Dicke model of 50 qubits with a diamagnetic term

N = 50 qubits with Pauli matrices X, Y, Z couple to an untruncated mode through q = a + a† and y = ΣXᵢ/√N. In units of a's quantum,
H = a†a + 0.25ΣZᵢ + 0.1q² + 0.3qy.
Enclose the ground energy E over all spin sectors, and ⟨q²⟩.

Bounds and percentage ranges are rounded outwards (lower ends down, upper ends up), and product states' energies are rounded up. Gaps and percentage errors come from the printed numbers.

With |A|² = A†A, a†a = |a − a†|²/4 + q²/4 − 1/2, so the commuting coordinates x = (q, y) have the potential xᵀKx/4, with K = [1.4, 0.6; 0.6, 0]. The qubits' splitting is Δ = 0.5. If their total spin were an oscillator (Holstein–Primakoff), the squared frequencies would be the eigenvalues of diag(1, 0.5)(K + diag(0, 0.5)), so z² − 1.65z + 0.17 = 0 and z ≈ 0.110, 1.54. The unrounded roots estimate E as (Σ√z − 1.5)/2 − 12.5 ≈ −12.463454. A product state with ⟨X⟩ = 0, and each mode in its best Gaussian state, gives E ≤ −12.408392. Ritz's method on 3321 permutation-symmetric states about it gives E ≤ −12.463104, a gain of C ≈ 0.0547.

From below, subtract |A|²/4 for one operator A on each mode and each qubit, as if the ground state were a Gaussian in x.
For a: A = (a − a†) + 1.152q + 0.381y. Its commutator leaves (1.152 − 1)/2 = 0.076.
For a qubit: A = −icY + 0.711(X − y/√50) + (0.269q + 0.599y)/√50. Its own X has the weight 0.711 + (0.599 − 0.711)/50 = 0.70876, so c = 0.5/0.70876 ≈ 0.7054574 makes the commutator supply 0.25Z. In the sum over the group, Σ(X − y/√N)² = N − y² and its cross terms cancel, so the group costs 50(c² + 0.711²)/4 ≤ 12.53989.
Let W's rows be the linear forms in x that end each A. What is left of K is
K + diag(0, 0.711²) − WᵀW = [0.000535, −0.000043; −0.000043, 0.001559].
That is positive semidefinite, with the nonzero pivots 5.4e-4, 0.0016, so E ≥ 0.076 − 12.53989 = −12.46389.

With more digits, and with parts of W left out:
restriction | lower bound | gap/C | time
no x in the mode's A (adiabatic) | −13.001 | 9.8 | 20 ms
W diagonal | −12.777 | 5.7 | 10 ms
no q in the qubits' A | −12.484 | 0.38 | 20 ms
no y in the mode's A | −12.586 | 2.2 | 20 ms
no restriction | −12.463172 | 0.0012 | 20 ms
The oscillator estimate is too low by 0.51% to 0.64% of C.

Re-optimized squares give H + 0.01q² ≥ −12.453103 and H − 0.01q² ≥ −12.473484. Subtracting E ≤ −12.463104 and dividing shows 1.0001 ≤ ⟨q²⟩ ≤ 1.038 in the ground state, where a's vacuum has 1.

With one thing changed, and C taken afresh in each row:
change | product state's ⟨X⟩ | its energy | oscillator estimate | E | gap/C
mode–qubit couplings × 0.25 | 0 | −12.4083920 | −12.4112443 | [−12.4112441, −12.4112437] | 1.4e-4
× 0.5 | 0 | −12.4083920 | −12.4201602 | [−12.4201521, −12.4201503] | 1.5e-4
× 0.75 | 0 | −12.408392 | −12.436443 | [−12.436388, −12.436376] | 4.3e-4
× 1.5 | 0.503 | −12.541 | unstable | [−12.717, −12.668] | 0.39
× 2 | 0.874 | −15.803 | unstable | [−15.915, −15.839] | 2.1
each N × 4 | 0 | −49.908392 | −49.963454 | [−49.963383, −49.963364] | 3.5e-4
each N × 20 | 0 | −249.9083920 | −249.9634536 | [−249.9634403, −249.9634356] | 8.5e-5